Three proposed lower bounds for 5 electrons (4 up, 1 down) in a 2D trap

In the 2D continuum and in oscillator units, 5 electrons (4 up, 1 down) have H = Σ (pᵢ² + rᵢ²)/2 + Σ 3/rᵢⱼ, with ten pairs. E is the lowest energy.
Test these claims.
(a) Use 1/r ≥ 3/(2·2.8) − r²/(2·2.8³). An antisymmetric state of 5 fermions needs 6 quanta, so E ≥ 1 + 10·√(1 − 15/2.8³) + 45/2.8.
(b) Use 1/r ≥ 3/(2·2.8) − r²/(2·2.8³) and Σ rᵢⱼ² ≤ 5Σ rᵢ², then fill the softened oscillator: E ≥ 9·√(1 − 15/2.8³) + 45/2.8.
(c) The oscillator shells give at least 9, and by convexity the classical potential energy is at least 45/15^(1/3), so E ≥ 9 + 45/15^(1/3).

Final and intermediate bounds are rounded outwards (lower ones down, upper ones up) unless marked otherwise, with their coefficients rounded in the safe direction. Gaps come from the printed bounds.

1. A determinant. Fill the unit oscillator's orbitals, labelled by right and left circular quanta: (0,0) (1,0) (0,1) (2,0) for spin up; (0,0) for spin down. The pair distribution follows from the form factors ⟨a|e^(ik·r)|b⟩, quoted without e^(−x/2), where x = k²/2. Each mode contributes the Laguerre polynomial Lₙ(y) on the diagonal, and the squared modulus (m!/n!)y^(n−m)[Lₘ^(n−m)(y)]² between m < n quanta, with y = x/2. The squared form factors between different orbitals are x/2 for (0,0)(1,0), (0,0)(0,1); x²/8 for (0,0)(2,0); x²/4 for (1,0)(0,1); x − x²/2 + x³/16 for (1,0)(2,0); x³/16 for (0,1)(2,0).
The diagonal form factors sum to 5 − 2x + x²/8, whose square is 25 − 20x + 21x²/4 − x³/2 + x⁴/64.
Exchange removes the sum of all squared moduli, 4 + 3x²/2 + x⁴/64 (spin up) and 1 (spin down).
Halving the rest, Σ⟨e^(ik·rᵢⱼ)⟩ = (10 − 10x + 15x²/8 − x³/4)e^(−x). By Fourier transformation, xʲe^(−x) adds to ⟨rˢ⟩ the Gaussian's value times (−s/2)(1 − s/2)…(j − 1 − s/2).
In Σ⟨1/rᵢⱼ⟩ the powers of x count as 1, 1/2, 3/4, 15/8 times √(π/2), which gives (10 − 5 + 45/32 − 15/32)·√(π/2) ≤ 7.4416.
No particle can lose a quantum, so the centre of mass is in its ground state, and the relative motion has the oscillator energy 4 + 4 = 8, half of it kinetic.

2. The upper bound. Stretching only the relative coordinates by t gives ⟨H⟩ ≤ 1 + 4/t² + 4t² + 22.325/t. At t = 1.5, E ≤ 26.67.

3. A bound that holds. 1/r is convex in r², so 1/r ≥ 3/(2d) − r²/(2d³) for any d > 0, which leaves a solvable oscillator. The sum of rᵢⱼ² is the particle number times the sum of squared distances from the centre of mass, so only the relative modes soften, to a frequency Ω. Here Ω² = 1 − 15/d³ and the constant is 45/d. Filling shells, the relative modes give at least 8Ω. At and near the optimized d:
d = 2.5: Ω = √(1 − 15/2.5³) = 0.2 and E ≥ 1 + 8·0.2 + 45/2.5 = 20.6
d = 2.8: Ω = √(1 − 15/2.8³) ≥ 0.5627 and E ≥ 1 + 8·0.5627 + 45/2.8 ≥ 21.57
d = 3.4: Ω = √(1 − 15/3.4³) ≥ 0.7863 and E ≥ 1 + 8·0.7863 + 45/3.4 ≥ 20.52

4. The claims.
(a) comes to about 22.70, which the bounds here don't decide. The argument fails. The spatial function is antisymmetric only within the 4 up and the 1 down, which needs four quanta.
(b) comes to 21.13 (rounded down), and is sound. It softens the centre of mass too, which step 3 avoids.
(c) comes to 27.24 (rounded down), and is false: the trial state lies at least 0.57 below it. Both numbers use the whole trap.

Result: 21.57 ≤ E ≤ 26.67. Relative to the trial energy's rise above the free level, 26.67 − 9 = 17.67, the gaps are 28.9% (tangent) and 31.4% (claim (b)).